21 electrons with spin and two valleys in a two-dimensional parabolic dot

N = 21 electrons with spin and two valleys have H = Σ½(pᵢ² + rᵢ²) + ΣV(rᵢⱼ) on ℝ², in oscillator units, with V = 4/r for each of 210 pair distances r. E is the ground-state energy.

Bounds are rounded outwards (lower ones down, upper ones up), and the constants in the tangent and Onsager bounds in the safe direction. Gaps come from the printed numbers.

Filling shells gives 4 × 1 + 8 × 2 + 9 × 3 = 47 for V = 0, of which 46 is internal. Keeping fractions x of the internal kinetic energy and y of the trap leaves 46√(xy).

Tangent: convexity in r² gives 1/r ≥ 3/(2 × 4.45) − r²/(2 × 4.45³). Over 210 pairs that uses 21 × 4/4.45³ ≤ 0.95324 of the trap, so E ≥ 1 + 46√0.04676 + 1260/4.45, at least 294.09.

Pairs: give them 0.9 of the kinetic energy and 0.99 of the trap, as 1.8p²/21 + 0.99r²/42 + 4/r each. Its levels are certified to be at least 1.4430 if even and 1.4475 if odd, and the Young diagram [4⁵,1] allows the most even pairs, (210 − 15)/2 = 97.5. So E ≥ 1 + 46√(0.1 × 0.01) + 97.5 × 1.4430 + 112.5 × 1.4475 ≥ 305.99. Giving them everything, as Hall and Post do, yields 306.53, which is better.

Onsager: centre a countercharge 21 on the centre of mass, ρ = 0, with surface density ∝ √(5.9² − ρ²). In the plane its potential is at least 15.75π(1 − ρ²/69.62)/5.9, and its self-energy is 132.3π/5.9. Spreading each electron on a sphere of radius 5.9/√63 costs at most √63/5.9. As field energy is positive, ΣV + 0.96369 × ½Σρᵢ² ≥ 4 × (105.669 − 28.252) up to rounding, so E ≥ 1 + 46√0.03631 + 309.668, at least 319.43.

From above, average the C(12, 9) determinants of least quanta at internal frequency Ω. By relative quanta q, with 1/r in units of √(πΩ/2):
q | pairs | ⟨1/r⟩ | product
0 | 2349/44 | 1 | 53.386
1 | 915/11 | 1/2 | 41.591
2 | 1611/44 | 1/2 | 18.307
3 | 675/22 | 3/8 | 11.506
4 | 135/22 | 3/8 | 2.301
The sum is 127.091, so the energy is 1 + 23(Ω + 1/Ω) + 637.140√Ω, and Ω = 0.17 gives E ≤ 402.91.

Relative to the shift 402.91 − 47, the gaps are 31% for the tangent, 27% for pairs and 23% for Onsager, so 319.43 ≤ E ≤ 402.91.

For other N:
N | free | tangent point | tangent bound | radius | Onsager | Ω | upper
10 | 16 | 3.5 | 82.02 | 4.7 | 79.25 | 0.2 | 112.67
20 | 44 | 4.4 | 270.69 | 5.85 | 292.12 | 0.17 | 370.89
22 | 50 | 4.55 | 318.18 | 6 | 347.81 | 0.17 | 436.03
42 | 130 | 5.6 | 950.36 | 7.4 | 1113.79 | 0.15 | 1305.55